One electron in He₃H⁶⁺, with neighbouring nuclei 0.8 bohr apart

Nuclei of charges 1, 2, 2 and 2 are fixed at the corners of a regular tetrahedron of edge 0.8 bohr. In atomic units and in the continuum, an electron has h = −∇²/2 − Σ Zₖ/rₖ. Bound its lowest level E.

Final and intermediate bounds are rounded outwards (lower ones down, upper ones up), with their coefficients and those of P rounded in the safe direction. Gaps come from the printed bounds.

1. The united atom. With kinetic shares 1/7, 2/7, 2/7, 2/7, h is an average of atoms of charge 7, so E ≥ −7²/2 = −24.5.

2. One function on each nucleus. With K = (κ² − ∇²)/2, each 1/rₖ is K/κ on e^(−κrₖ) and at most K/(2κ) on its K-orthogonal complement (Coulomb Sturmians). In K's inner product their normalized overlap is S = (1 + κd)e^(−κd) at distance d. So h's nth level is at least −κ²/2 if Σ Zₖ + λₙ ≤ 2κ, where λₙ is the nth largest eigenvalue of SₖₗZₗ.
At κ = 4.74, S is at most 0.1081 (d = 0.8), and λ₁ is at most the largest row sum with the weights 0.44, 1, 1, 1:
nucleus 1: 1 + (6·0.1081)/0.44 ≤ 2.475
nuclei 2, 3 and 4: 2 + 4.44·0.1081 ≤ 2.480
As 7 + 2.480 ≤ 2·4.74, E ≥ −4.74²/2 ≥ −11.234.

3. Sharing between pairs of nuclei. Take a charge 1/3 from each end of 1–2, 1–3, 1–4 and a charge 5/6 from each end of 2–3, 2–4, 3–4, and share the kinetic energy in proportion to charge. That makes h an average of diatomics h′ with charges 7/2 and 7/2. Let R be a diatomic's length, and r₁ and r₂ the distances to its ends. Put ξ = (r₁ + r₂)/R, η = (r₂ − r₁)/R, x = η² and ψ = (ξ + c)^σ·e^(−pξ)P(x), with σ = 7R/(2p) − 1. Then h′ψ/ψ + 2p²/R² = (GP/P − f)/(2r₁r₂), where y = 1/(ξ + c),
f = σ[2pc + σ + 1 − 2(p(c² − 1) + cσ)y + (σ − 1)(c² − 1)y²] and GP = (1 − x)(p²P − 2P′ − 4xP″) + 4xP′.
By Barta's inequality, P > 0 and GP ≥ P·max f prove that h′ is at least −2p²/R². P comes from the power series, and a polynomial is nonnegative on [0, 1] if its coefficients' running sums are.
R = 0.8, p = 1.93: σ = 5.6/3.86 − 1 ≈ 0.45078, and c = 0.9 gives f ≤ 2.220 − 0.035y + 0.048y² ≤ 2.22 for 0 < y ≤ 1/1.9. P = 1 + 0.752x + 0.159x² has GP − 2.22P = 0.0009 + 0.0107848x + 0.6181543x² − 0.5922591x³, with running sums 0.0009, 0.0116848, 0.6298391, 0.03758. So h′ ≥ −2·1.93²/0.8² ≥ −11.641.
R = 0.8, p = 1.93: σ = 5.6/3.86 − 1 ≈ 0.45078, and c = 0.9 gives f ≤ 2.220 − 0.035y + 0.048y² ≤ 2.22 for 0 < y ≤ 1/1.9. P = 1 + 0.752x + 0.159x² has GP − 2.22P = 0.0009 + 0.0107848x + 0.6181543x² − 0.5922591x³, with running sums 0.0009, 0.0116848, 0.6298391, 0.03758. So h′ ≥ −2·1.93²/0.8² ≥ −11.641.
Hence E ≥ −(2/7)·11.641 − (5/7)·11.641 = −11.641.

4. A trial state. Put (3 + 3s + s²)e^(−s) at the centre of charge, with s = 4.6r. Its kinetic energy is (3/22)·4.6², and its potential is 4.6·v(s), with v = 1/s − (1/s + 148/99 + 98s/99 + 4s²/11 + 2s³/27 + 2s⁴/297)e^(−2s).
Charge 6 at distance 0.8√(17/49): s ≤ 2.1676 and v ≥ 0.37339.
Charge 1 at distance 0.8√(24/49): s ≤ 2.5755 and v ≥ 0.33956.
So E ≤ (3/22)·4.6² − 4.6·(6·0.37339 + 0.33956) ≤ −8.982.

Result: −11.234 ≤ E ≤ −8.982. Relative to the trial state's total binding, 8.982, the gaps are 173% (united atom), 25.1% (Sturmians) and 29.6% (pairs of nuclei). A Gaussian basis gives −9.280 (uncertified), 1.954 above the lower bound and 0.298 below the upper. The nuclei repel by 18/0.8 = 22.5, so the total is at least 11.266, above the −2 of separated nuclei.

Second case. Nuclei of charges 1, 2, 2 and 2 are fixed at the corners of a regular tetrahedron of edge 1.65 bohr.

1. The united atom. As in the last case.

2. One function on each nucleus.
At κ = 4.52, S is at most 0.0049 (d = 1.65), and λ₁ is at most the largest row sum with the weights 0.029, 1, 1, 1:
nucleus 1: 1 + (6·0.0049)/0.029 ≤ 2.014
nuclei 2, 3 and 4: 2 + 4.029·0.0049 ≤ 2.020
As 7 + 2.020 ≤ 2·4.52, E ≥ −4.52²/2 ≥ −10.216.

3. A ball around each nucleus. For any vector field F, −∇² ≥ div F − F². Take F outward, of size Z(1 − x²) with x = r/a, in disjoint balls of radius a, and zero outside. In a ball that leaves the potential −W, with W ≤ Z²(1 − x²)²/2 + 2Zx/a + Σ Zₖ/(dₖ − ax), summed over the other nuclei at distances dₖ. That sum is convex, so it lies below its chord. The resulting quartic is convex for x ≥ 0.6, and below that x² − x⁴/2 ≥ 0.82x². Outside the balls the attraction is harmonic, so it peaks on a surface, where it's below W. Hence E ≥ −max W.
Nucleus 1, a = 0.825: the chord runs from 6/1.65 ≤ 3.637 to 6/0.825 ≤ 7.273, so
W ≤ 4.137 + 6.061x − x² + x⁴/2 ≤ max(4.137 + 0.6·6.061 − 0.36·0.82, 9.698) = 9.698.
Nuclei 2, 3 and 4, a = 0.825: the chord runs from 5/1.65 ≤ 3.031 to 5/0.825 ≤ 6.061, so
W ≤ 5.031 + 7.879x − 4x² + 2x⁴ ≤ max(5.031 + 0.6·7.879 − 0.36·3.28, 10.91) = 10.91.
So E ≥ −10.91.

4. A trial state. Put (3 + 3s + s²)e^(−s) at the centre of charge, with s = 2.8r. Its kinetic energy is (3/22)·2.8², and its potential is 2.8·v(s), with v = 1/s − (1/s + 148/99 + 98s/99 + 4s²/11 + 2s³/27 + 2s⁴/297)e^(−2s).
Charge 6 at distance 1.65√(17/49): s ≤ 2.7213 and v ≥ 0.32803.
Charge 1 at distance 1.65√(24/49): s ≤ 3.2334 and v ≥ 0.29054.
So E ≤ (3/22)·2.8² − 2.8·(6·0.32803 + 0.29054) ≤ −5.255.

Result: −10.216 ≤ E ≤ −5.255. Relative to the trial state's total binding, 5.255, the gaps are 366% (united atom), 94.4% (Sturmians) and 108% (balls). A Gaussian basis gives −5.663 (uncertified). The nuclei repel by 18/1.65 ≥ 10.909, so the total is at least 0.693, above the −2 of separated nuclei.

Third case. Nuclei of charges 1, 2, 2 and 2 are fixed at the corners of a regular tetrahedron of edge 3 bohr.

1. The united atom. As in the last case.

2. A ball around each nucleus.
Nucleus 1, a = 1.5: the chord runs from 6/3 = 2 to 6/1.5 = 4, so
W ≤ 2.5 + 3.334x − x² + x⁴/2 ≤ max(2.5 + 0.6·3.334 − 0.36·0.82, 5.334) = 5.334.
Nuclei 2, 3 and 4, a = 1.5: the chord runs from 5/3 ≤ 1.667 to 5/1.5 ≤ 3.334, so
W ≤ 3.667 + 4.334x − 4x² + 2x⁴ ≤ max(3.667 + 0.6·4.334 − 0.36·3.28, 6.001) = 6.001.
So E ≥ −6.001.

3. A trial state. Put e^(−s) at nucleus 2, with s = 2r. Its kinetic energy is (1/2)·2², and its potential is 2·v(s), with v = 1/s − (1/s + 1)e^(−2s).
Charge 2 at the centre: v = 1.
Charge 5 at distance 3: s = 6 and v ≥ 0.16665.
So E ≤ (1/2)·2² − 2·(2 + 5·0.16665) ≤ −3.666.

Result: −6.001 ≤ E ≤ −3.666. Relative to the trial state's total binding, 3.666, the gaps are 568% (united atom) and 63.7% (balls). A Gaussian basis gives −3.796 (uncertified). The nuclei repel by 18/3 = 6, so the total is at least −0.001, above the −2 of separated nuclei.